Local-energy lower bounds in the ³S sector of (μ⁻, μ⁻, ⁴He)

Particles 1 and 2 are muons of mass 1, and 3 is a ⁴He nucleus of mass 35.28, idealized as nonrelativistic point charges in continuous space. With ħ, e and the muon's mass set to 1,
H = p₁²/2 + p₂²/2 + p₃²/70.56 − 2/r₁ − 2/r₂ + 1/r₁₂,
where r₁ and r₂ are measured from particle 3 and p₃ = −p₁ − p₂.
The ³S sector has L = 0, even parity and antisymmetry in the positions of 1 and 2. Its continuum starts at E∞ = −1.94487320…, the 1s energy of (μ⁻, ⁴He), whose reduced mass is about 0.9724. Bound the bottom E₁ of its spectrum from below without knowing any higher level, with gaps relative to the binding energy B = E∞ − E₁.

Bounds and the final range are rounded outwards (lower ends down, upper ends up). Gaps come from the printed numbers.

Barta's inequality. Exchange symmetry forces a node on r₁ = r₂. Take φ = N exp(−S) with N = (r₂² − r₁²), which needn't be normalizable. Writing ψ = φf gives ⟨H⟩ = ∫ |φ|² Σᵢ|∇ᵢf|²/(2mᵢ) + ⟨Hφ/φ⟩, so E₁ is at least the infimum of the local energy Hφ/φ = V + Σᵢ(ΔᵢS − |∇ᵢS|² + 2∇ᵢS·∇ᵢN/N)/(2mᵢ), as the kinetic energy annihilates N. The poles of the potential V cancel if S's slope in each distance is exactly that pair's reduced mass times its attraction, divided by 1 plus the order of N's zero where that pair meets, here (882/907) × 2 and −0.5 × 1/2. That gives S₀ ≈ 1.94487r₁ + 1.94487r₂ − 0.25r₁₂ and, with θᵢ the angle at particle i,
Hφ/φ ≈ −3.952 + 0.486 cos θ₁ + 0.486 cos θ₂ − 0.107 cos θ₃ + (4 + 0.110254 cos θ₃)/(r₁ + r₂),
whose last term is positive and vanishes far out. The rest is least on a straight line, since a stationary triangle would need all three cosines' coefficients to share a strict sign. With particle 1, 2 or 3 in the middle it is −4.059, −4.059 or −2.873, so E₁ ≥ −4.06. Dropping the repulsion and p₃² gives −2.5, which is better. From above, 142 Hylleraas terms give E₁ ≤ −2.115115, which sets the scale B ≈ 0.1702.

Cubic corrections. Take S = S₀ + P/(ℓ² + r₁² + r₂²) with ℓ = 6, where the cubic P leaves those slopes unchanged wherever two particles meet. Hφ/φ is concave in P, so the best P solves a convex problem. Its terms were dropped one at a time, always the one least missed on a sample of triangles. The table admits them in the reverse order, and gives the best bound so far:
term added | E₁ ≥ | gap/B
(r₁³ + r₂³) | −3.42 | 7.7
(r₁ + r₂)(r₁r₂ − r₁₂²) | −2.812 | 4.1
r₁₂³ | −2.654 | 3.2
r₁₂² | −2.443 | 1.9
(r₁² + r₂²) | −2.443 | 1.9
[r₁r₂(r₁ + r₂ − r₁₂) + r₁₂(r₁² + r₂²)/2] | −2.433 | 1.9
With all the terms, ℓ = 0.5 gives −2.722, ℓ = 1 gives −2.672, ℓ = 3 gives −2.507 and ℓ = 10 gives −2.45.

Certificates. Clearing denominators turns Hφ/φ − E into a polynomial of degree 12, and its Bernstein coefficients are checked to be nonnegative on boxes of size and shape that cover all triangles, however large. With P's coefficients rounded, which can cost a little,
P = −1.1(r₁³ + r₂³) proves E₁ ≥ −3.42;
P = −0.99(r₁³ + r₂³) − 0.11(r₁ + r₂)(r₁r₂ − r₁₂²) proves E₁ ≥ −2.815;
P = 0.98r₁₂² − 1.5(r₁³ + r₂³) − 0.29r₁₂³ − 0.46(r₁ + r₂)(r₁r₂ − r₁₂²) proves E₁ ≥ −2.457. On a few triangles, the local energy of S₀ compares as follows with that for the last P, whose three parts use the unrounded slopes:
r₁, r₂, r₁₂ | Hφ/φ for S₀ | S's three slopes | V | terms linear in S | quadratic term | Hφ/φ
2, 4, 2 | −3.37 | 1.54, 0.827, −0.0450 | −1.00 | 0.76 | −1.65 | −1.89
2, 10, 12 | −2.55 | 2.07, 0.271, −0.0306 | −1.12 | 1.04 | −2.16 | −2.24
4, 20, 20 | −3.27 | 2.03, 0.245, 0.0438 | −0.55 | 0.51 | −2.18 | −2.22
6, 8, 10 | −2.99 | 1.17, 0.540, 0.201 | −0.48 | −0.02 | −1.12 | −1.62
8, 10, 2 | −3.83 | 1.07, 0.637, −0.0822 | 0.05 | −0.11 | −0.86 | −0.92
12, 16, 20 | −3.13 | 1.21, 0.512, 0.223 | −0.24 | −0.03 | −1.20 | −1.47

What holds the cubic bound down at ℓ = 6. The dual optimum (uncertified) is a distribution over the triangles where Hφ/φ is least, here with r₁ ≤ r₂. Each row merges nearby triangles and shows the heaviest:
weight | r₁, r₂, r₁₂
44% | infinitely large, as ≈ 0 : 1.00 : 1.00 (flat)
40% | 9.2, 33.1, 42.3 (flat)
14% | 0.40, 3.12, 2.72 (flat)
2% | 2.32, 2.33, 4.65 (flat)
< 1% | all others

Higher degrees. Take S = S₀ + P/(ℓ² + r₁² + r₂²)ⁿ, with P of degree 2n + 1 and ℓ from a coarse scan:
n | coefficients | ℓ | E₁ ≥ | gap/B | seconds
1 | 6 | 6 | −2.433 | 1.9 | 0.5
2 | 23 | 6 | −2.1376 | 0.13 | 3
3 | 55 | 4 | −2.11987 | 0.028 | 10
4 | 106 | 4 | −2.115797 | 0.0040 | 70
So −2.115797 ≤ E₁ ≤ −2.115115. The binding energy lies between 0.170241 and 0.170924.